Weighted clusters for the spin-1 XY model on the maple-leaf lattice, J = (−1, −0.8, −0.5), Δ = 0

Spins 1 sit on the infinite maple-leaf lattice (3⁴.6). Its 2D cell has six sites (A1 to A6), and A4(0,−1) is A4 shifted by (0,−1) cells. Each cell's 15 bonds form three symmetry classes:
class 1, J₁ = −1: A1–A2, A1–A5, A2–A5, A3–A4, A3–A6, A4–A6 (making triangles)
class 2, J₂ = −0.8: A1–A4(0,−1), A2–A6, A3–A5(−1,0) (making dimers)
class 3, J₃ = −0.5: A1–A3(1,0), A1–A6(0,−1), A2–A3, A2–A4(0,−1), A4–A5(−1,0), A5–A6 (making hexagons)
H = Σ J (SˣᵢSˣⱼ + SʸᵢSʸⱼ + Δ SᶻᵢSᶻⱼ) counts each bond once, with Δ = 0 and ħ = 1. Bound the ground-state energy per site, e.

Bounds are rounded outwards (lower ones down, upper ones up), and the levels in the term-by-term sum down. Gaps and percentages come from the printed numbers.

Let t₁, t₂, t₃ be the means of ⟨SˣSˣ + SʸSʸ⟩ over each class and z₁, z₂, z₃ those of ⟨SᶻSᶻ⟩ over each class. Then e = −t₁ − 0.4 t₂ − 0.5 t₃. One bond splits by its total Sᶻ, with levels ±√2, 0, 1, −1, 0 in class 1; ±√1.28, 0, 0.8, −0.8, 0 in class 2; ±√0.5, 0, 0.5, −0.5, 0 in class 3. Term by term, e ≥ −1.4143 − (1/2) × 1.1314 − 0.7072 = −2.6872.

Any state bounds e from above. These repeat a unit along the given cell vectors, perhaps with commuting or disjoint gates on top, so that interval arithmetic can evaluate them on the infinite lattice.
optimized unit | repeated by | e ≤
six unentangled spins | (1,0) (0,1) | −1.9 + 10⁻⁶
six spins with 15 commuting gates exp(−iθSᶻSᶻ), one a bond, in local axes | (1,0) (0,1) | −1.9729
two 9-site clusters | (1,2) (1,−1) | −1.9634
two 9-site and one 6-site cluster joined by seven 3-site gates | (2,0) (1,2) | −1.9790

For Anderson's cluster bound, spread one cell's total couplings, −6 for t₁, −2.4 for t₂, −3 for t₃, 0 for z₁, 0 for z₂ and 0 for z₃, over the matching terms in a cluster, to make an operator W. Averaged over its symmetry copies, ⟨W⟩ = 6e in the ground state, so e ≥ λ/6 for its lowest eigenvalue λ. The weights can be tuned, and other terms added with weights that cancel over equivalent places, since neither changes that average. These are five of 32 clusters tried with tuned weights, each the best trade-off of bound and simplicity in its size range, except II, picked as a weaker contrast:
I, A1 with three of its five neighbours: A1, A3(1,0), A5, A2
II, a class-2 bond with two of its six neighbours: A1, A4(0,−1), A2, A6(0,−1)
III, A1 with four of its five neighbours: A1, A5, A2, A4(0,−1), A6(0,−1)
IV, A1 with its five neighbours and one further site: A1, A3(1,0), A5, A2, A4(0,−1), A6(0,−1), A3(0,−1)
V, a class-1 triangle with its six neighbours: A1, A2, A5, A6, A3(1,0), A4(0,−1), A3, A4(1,0), A6(0,−1)

The table has certified lower bounds on e, with the number of free weights in brackets. The gap is from a row's best bound to the best trial state's energy, relative to that energy's magnitude, 1.9790.
cluster | sites | bonds by class | equal weights | tuned weights | added one- and two-site terms | added three-site terms | gap | seconds
I | 4 | 3+1+1 | −2.1978 | −2.1916 (4) | −2.1847 (9) | −2.1847 (13) | 10% | 0.2
II | 4 | 2+1+2 | −2.2066 | none free | −2.2043 (1) | none free | 11% | 0.2
III | 5 | 4+1+2 | −2.1362 | −2.1211 (8) | −2.1189 (16) | −2.1189 (34) | 7.1% | 0.5
IV | 7 | 6+2+3 | −2.0885 | −2.0643 (16) | −2.0574 (39) | −2.0573 (134) | 4.0% | 17
V | 9 | 6+3+6 | −2.0746 | −2.0411 (4) | −2.0409 (8) | not run | 3.1% | 21
On V, tuned weights close 35% of the gap from −2.0746 and added one- and two-site terms 0.21%.

Number the sites of V from 1 to 9. Each row's terms share its weight evenly.
for | terms | equal weight | mean in a ground state of that W | tuned weight
t₁ | 1–2, 1–3, 2–3 | −3 | 1.071 | −7.1
t₁ | 4–7, 5–8, 6–9 | −3 | 1.197 | 1.1
t₂ | 1–6, 2–4, 3–5 | −2.4 | 1.063 | −2.4
t₃ | 1–5, 2–6, 3–4 | −1.5 | 1.008 | −0.2
t₃ | 1–9, 2–7, 3–8 | −1.5 | 1.051 | −2.8
z₁ | 1–2, 1–3, 2–3 | 0 | −0.092 | −1.2
z₁ | 4–7, 5–8, 6–9 | 0 | −0.217 | 1.2
z₂ | 1–6, 2–4, 3–5 | 0 | −0.092 | 0
z₃ | 1–5, 2–6, 3–4 | 0 | −0.062 | 1.1
z₃ | 1–9, 2–7, 3–8 | 0 | −0.078 | −1.1
Equal weights let t₁ be 1.071 on 1–2 but 1.197 on the equivalent 4–7. Tuning gives these two terms the weights −2.4 and 0.37, and both means become 1.098 in a mixture of the tuned W's lowest states. For total Sᶻ = 0, 1, 2, 3, 4, W's lowest levels are −12.2466, −12.1794, −11.9726, −11.6113, −11.0672, and no other sector goes below the least of them. With these rounded weights, interval Cholesky factorization proves W ≥ −12.2466, so e ≥ −2.0411.

The best lower bound is the table's entry for V with added one- and two-site terms, whose certificate isn't printed. So −2.0409 ≤ e ≤ −1.9790, which is 0.0790 to 0.1409 below the unentangled state's −1.9. Quantum Monte Carlo on 864 sites at temperature 1/20 gives an uncertified −1.9906 ± 0.0006, 81% of the way from the lower bound to the upper.
uncertified mean | optimum of cluster V | best trial state | difference × coefficient in e
t₁ | 1.0973 | 1.0713 | 0.0260
t₂ | 1.0623 | 1.0344 | 0.0112
t₃ | 1.0372 | 0.9880 | 0.0246
z₁ | −0.1077 | −0.0872 | 0.0000
z₂ | −0.0816 | −0.0676 | 0.0000
z₃ | −0.0562 | −0.0321 | 0.0000
The last column adds up to 0.0618, which differs from cluster V's gap of 0.0619 owing to rounding.

Retuning cluster IV, without added terms, at other values of Δ gives these bounds, beside some of its uncertified means:
Δ | e ≥ | z₁ | z₂ | z₃
−0.6 | −2.1807 | −0.13 | −0.11 | −0.08
−0.4 | −2.1403 | −0.12 | −0.10 | −0.08
−0.2 | −2.1016 | −0.11 | −0.10 | −0.08
0.2 | −2.0286 | −0.10 | −0.09 | −0.07
0.4 | −1.9943 | −0.10 | −0.08 | −0.08
0.8 | −1.9300 | −0.08 | −0.08 | −0.08
Used as a trial state at another Δ, the original ground state has energy e + (−z₁ − 0.4 z₂ − 0.5 z₃)(Δ), which can't be below that row's bound. Since e ≤ −1.9790, Δ = 0.8 gives z₁ + 0.4 z₂ + 0.5 z₃ ≤ (−1.9300 + 1.9790)/(−0.8) ≤ −0.061 and Δ = −0.6 gives z₁ + 0.4 z₂ + 0.5 z₃ ≥ (−2.1807 + 1.9790)/0.6 ≥ −0.337.